4 fermions (3 up, 1 down) with linear and harmonic forces in 2D

In the 2D continuum (ħ = 1), 4 fermions (3 up, 1 down) have H = Σ pᵢ²/2 + Σ (rᵢⱼ + rᵢⱼ²/10), with 6 pairs. Bound the lowest energy E at zero total momentum.

Final and intermediate bounds are rounded outwards (lower ones down, upper ones up), with their coefficients rounded in the safe direction. Gaps come from the printed numbers.

1. Hall and Post's identity. At zero total momentum Σ pᵢ² = Σ (pᵢ − pⱼ)²/4, so H is 1/2 of a sum over pairs of h = −∇² + 2r + r²/5. Total spin at least 1 makes at least 3·4·2/8 + 1 = 4 of the 6 pairs triplets on average, and those are odd in r. Odd levels lie higher, so that least number is the worst case.

2. A Coulomb envelope. Positive powers of r are convex in 1/r, so they lie above their tangents, and −∇² − g/r ≥ −g²/(2ℓ + 1)² at angular momentum ℓ.
Touching at r = 0.6, h ≥ −∇² + 2.616 − 0.8064/r ≥ 2.616 − 0.8064²/1 ≥ 1.9657 for even pairs.
Touching at r = 1.2, h ≥ −∇² + 5.664 − 3.5712/r ≥ 5.664 − 3.5712²/9 ≥ 4.2469 for odd pairs.
So E ≥ 1.9657 + 2·4.2469 ≥ 10.459.

3. Local energies. If φu > 0 and Q = r(h − ε)(φu)/φ ≥ 0, then h ≥ ε at that angular momentum, by Barta's inequality. The polynomial u is the series solution of Q = 0, cut off and rounded down.
Even pairs are lowest at ℓ = 0.
ε = 2.72, φ = exp(−1.2r − 0.17r²): Q = −ru″ − (1 − 2.4r − 0.68r²)u′ + (1.2 − 3.48r + 1.184r² + 0.0844r³)u.
Then u = 1 + 1.2r gives Q ≥ 0.84r − 2.18r² + 1.50r³ + 0.101r⁴ ≥ 0, as 2.18² ≤ 4·0.84·1.50.
ε = 2.90, φ = exp(−1.7r − 0.17r²): Q = −ru″ − (1 − 3.4r − 0.68r²)u′ + (1.7 − 5.11r + 0.844r² + 0.0844r³)u.
Then u = 1 + 1.7r + 0.89r² gives Q ≥ 0.878r² − 1.82r³ + 0.894r⁴ + 0.0751r⁵ ≥ r²(r − 0.92)²(1.03 + 0.0751r), term by term.
ε = 2.93, φ = exp(−2r − 0.17r²): Q = −ru″ − (1 − 4r − 0.68r²)u′ + (2 − 6.25r + 0.64r² + 0.0844r³)u.
Then u = 1 + 2r + 1.437r² + 0.43r³ gives Q ≥ 0.002r + 0.35747r³ − 0.72182r⁴ + 0.39648r⁵ + 0.036292r⁶ ≥ 0, as 0.72182² ≤ 4·0.35747·0.39648.
Odd pairs are lowest at ℓ = 1.
ε = 4.80, φ = r·exp(−1.2r − 0.17r²): Q = −ru″ − (3 − 2.4r − 0.68r²)u′ + (3.6 − 4.88r + 1.184r² + 0.0844r³)u.
Then u = 1 + 1.2r gives Q ≥ 2.32r − 3.86r² + 1.50r³ + 0.101r⁴ ≥ r(r − 1.153)²(1.7329 + 0.101r), term by term.
ε = 4.94, φ = r·exp(−1.7r − 0.17r²): Q = −ru″ − (3 − 3.4r − 0.68r²)u′ + (5.1 − 6.47r + 0.844r² + 0.0844r³)u.
Then u = 1 + 1.7r + 0.9975r² gives Q ≥ 2.8712r² − 3.5781r³ + 0.98537r⁴ + 0.084189r⁵ ≥ r²(r − 1.52)²(1.241 + 0.084189r), term by term.
ε = 4.99, φ = r·exp(−2r − 0.17r²): Q = −ru″ − (3 − 4r − 0.68r²)u′ + (6 − 7.63r + 0.64r² + 0.0844r³)u.
Then u = 1 + 2r + 1.546r² + 0.5589r³ gives Q ≥ 0.002r + 0.0005r² + 1.7311r³ − 1.9661r⁴ + 0.48817r⁵ + 0.047171r⁶ ≥ r³(r − 1.63)²(0.6419 + 0.047171r), term by term.
The first polynomials give E ≥ 2.72 + 2·4.80 = 12.32, and the last E ≥ 2.93 + 2·4.99 = 12.91.

4. A trial state. Fill the unit oscillator's orbitals, labelled by right and left circular quanta: (0,0) (1,0) (0,1) for spin up; (0,0) for spin down. The pair distribution follows from the form factors ⟨a|e^(ik·r)|b⟩, quoted without e^(−x/2), where x = k²/2. Each mode contributes the Laguerre polynomial Lₙ(y) on the diagonal, and the squared modulus (m!/n!)y^(n−m)[Lₘ^(n−m)(y)]² between m < n quanta, with y = x/2. The squared form factors between different orbitals are x/2 for (0,0)(1,0), (0,0)(0,1); x²/4 for (1,0)(0,1).
The diagonal form factors sum to 4 − x, whose square is 16 − 8x + x².
Exchange removes the sum of all squared moduli, 3 + x² (spin up) and 1 (spin down).
Halving the rest, Σ⟨e^(ik·rᵢⱼ)⟩ = (6 − 4x)e^(−x). By Fourier transformation, xʲe^(−x) adds to ⟨rˢ⟩ the Gaussian's value times (−s/2)(1 − s/2)…(j − 1 − s/2).
In Σ⟨rᵢⱼ⟩ the powers of x count as 1, −1/2 times √(π/2), which gives (6 + 2)·√(π/2) ≤ 10.027.
In Σ⟨rᵢⱼ²⟩ the powers of x count as 1, −1 times 2, which gives (6 + 4)·2 = 20.
No particle can lose a quantum, so the centre of mass is in its ground state, and the relative motion has the oscillator energy 2 + 3 = 5, half of it kinetic.

5. The upper bound. Stretching that state by t gives ⟨H⟩ ≤ 5/(2t²) + 10.027t + 2t². At t = 0.73, E ≤ 13.077.

Result: 12.91 ≤ E ≤ 13.077. Relative to the trial state's kinetic energy, (5/2)/0.73² ≈ 4.69, the gaps are 55.8% (Coulomb envelope), 16.1% (first polynomial) and 3.6% (last polynomial). The pair's numerical solution, which guided each ε, would give 13.042 (uncertified).

Second case. 4 fermions (3 up, 1 down) have H = Σ pᵢ²/2 + Σ (rᵢⱼ + rᵢⱼ²), with 6 pairs.

1. Hall and Post's identity. At zero total momentum Σ pᵢ² = Σ (pᵢ − pⱼ)²/4, so H is 1/2 of a sum over pairs of h = −∇² + 2r + 2r². Total spin at least 1 makes at least 3·4·2/8 + 1 = 4 of the 6 pairs triplets on average, and those are odd in r.

2. A Coulomb envelope.
Touching at r = 0.5, h ≥ −∇² + 3.5 − 1/r ≥ 3.5 − 1²/1 = 2.5 for even pairs.
Touching at r = 0.92, h ≥ −∇² + 8.7584 − 4.807552/r ≥ 8.7584 − 4.807552²/9 ≥ 6.1903 for odd pairs.
So E ≥ 2.5 + 2·6.1903 ≥ 14.880.

3. Local energies.
Even pairs are lowest at ℓ = 0.
ε = 4.06, φ = exp(−1.1r − 0.56r²): Q = −ru″ − (1 − 2.2r − 2.24r²)u′ + (1.1 − 3.03r − 0.464r² + 0.7456r³)u.
Then u = 1 + 1.1r gives Q ≥ 0.6r − 1.34r² + 0.235r³ + 0.820r⁴ ≥ r(r − 0.65)²(1.30 + 0.820r), term by term.
ε = 4.18, φ = exp(−1.5r − 0.56r²): Q = −ru″ − (1 − 3r − 2.24r²)u′ + (1.5 − 4.19r − 1.36r² + 0.7456r³)u.
Then u = 1 + 1.5r + 0.64r² gives Q ≥ 0.515r² − 1.11r³ + 0.248r⁴ + 0.477r⁵ ≥ r²(r − 0.73)²(0.944 + 0.477r), term by term.
ε = 4.207, φ = exp(−1.9r − 0.56r²): Q = −ru″ − (1 − 3.8r − 2.24r²)u′ + (1.9 − 5.577r − 2.256r² + 0.7456r³)u.
Then u = 1 + 1.9r + 1.313r² + 0.4308r³ gives Q ≥ 0.001r + 0.74847r³ − 1.0531r⁴ + 0.007088r⁵ + 0.32120r⁶ ≥ r³(r − 1.04)²(0.6751 + 0.32120r), term by term.
Odd pairs are lowest at ℓ = 1.
ε = 7.56, φ = r·exp(−1.1r − 0.56r²): Q = −ru″ − (3 − 2.2r − 2.24r²)u′ + (3.3 − 4.29r − 0.464r² + 0.7456r³)u.
Then u = 1 + 1.1r gives Q ≥ 1.76r − 2.72r² + 0.235r³ + 0.820r⁴ ≥ r(r − 0.97)²(1.82 + 0.820r), term by term.
ε = 7.71, φ = r·exp(−1.5r − 0.56r²): Q = −ru″ − (3 − 3r − 2.24r²)u′ + (4.5 − 5.48r − 1.36r² + 0.7456r³)u.
Then u = 1 + 1.5r + 0.721r² gives Q ≥ 0.002r + 1.350r² − 2.016r³ + 0.1378r⁴ + 0.5375r⁵ ≥ r²(r − 1.036)²(1.2515 + 0.5375r), term by term.
ε = 7.76, φ = r·exp(−2.2r − 0.56r²): Q = −ru″ − (3 − 4.4r − 2.24r²)u′ + (6.6 − 8.12r − 2.928r² + 0.7456r³)u.
Then u = 1 + 2.2r + 2.01r² + 1.006r³ + 0.2877r⁴ gives Q ≥ 0.0016r³ + 1.3089r⁴ − 1.2053r⁵ − 0.092312r⁶ + 0.21450r⁷ ≥ r⁴(r − 1.52)²(0.5597 + 0.21450r), term by term.
The first polynomials give E ≥ 4.06 + 2·7.56 = 19.18, and the last E ≥ 4.207 + 2·7.76 = 19.727.

4. A trial state. As in the last case.

5. The upper bound. Stretching that state by t gives ⟨H⟩ ≤ 5/(2t²) + 10.027t + 20t². At t = 0.54, E ≤ 19.820.

Result: 19.727 ≤ E ≤ 19.820. Relative to the trial state's kinetic energy, (5/2)/0.54² ≈ 8.57, the gaps are 57.6% (Coulomb envelope), 7.5% (first polynomial) and 1.1% (last polynomial). The pair's numerical solution would give 19.810 (uncertified).